Elementary eigenfunctions of BLi⁷⁺ at E = −2

An electron in ℝ³ has H = −½Δ − 5/r_A − 3/r_B in atomic units, with A and B fixed R apart. In ξ = (r_A+r_B)/R and η = (r_B−r_A)/R, some eigenfunctions are an exponential times a polynomial. At which distances does that happen for axial angular momentum 0 and energy −2? Which levels are these, and what bounds follow at other R?

Bounds are rounded outwards (lower ones down, upper ones up). Slacks come from the printed bounds.

Put p = R and ψ = f(ξ)g(η). Then 2r_Ar_B(H + 2) acts on fg as X + Y, where
X = −(ξ²−1)∂² − 2ξ∂ + p²(ξ²−1) − 8pξ and Y = −(1−η²)∂² + 2η∂ + p²(1−η²) − 2pη,
the last coefficients being R times the charges' sum 8 and difference 2. A solution needs Xf = αf and Yg = −αg. With s = ξ − 1, X acts as follows on the powers of s that multiply e^(−ps):
1 → −6p − 6ps,
s → −2 + (−2p − 2)s − 4ps²,
s² → −8s + (2p − 6)s² − 2ps³,
s³ → −18s² + (6p − 12)s³.
So it keeps polynomials of degree 3. In w = −η − 1, −Y has the same form, and keeps those of degree 0:
1 → 0.

The constant forces α = 0. The leading minors of minus the 4×4 tridiagonal matrix are
6p,
12p²,
−24p³ − 120p²,
144p⁴ − 1440p².
The last vanishes, for p ≠ 0, exactly when p² − 10 = 0. That has one positive root. The zeros of f on ξ > 1 and of g on |η| < 1 then say which level it is, by Sturm's theorem, and it is named after its united-atom limit.

p ≈ 3.162, R₀ in [3.1622, 3.1623], α = 0: f ≈ (ξ+0.88)(ξ−1.12)(ξ−1.66)e^(−pξ) has 2 nodes and g ≈ e^(pη) has no node, so this is 3sσ.

By the virial theorem the product RE falls along a level as R grows. So (−2)R₀/R is a lower bound at every R < R₀, and an upper bound at every R > R₀. Here it is beside enclosures from long Laguerre and Legendre series with proved tails, the slack being its distance from their nearer end:
level | R | bound | enclosure | slack/(−E)
3sσ | 3 | E ≥ −2.109 | [−2.022, −2.021] | 4.3%
3sσ | 3.3 | E ≤ −1.916 | [−1.983, −1.982] | 3.3%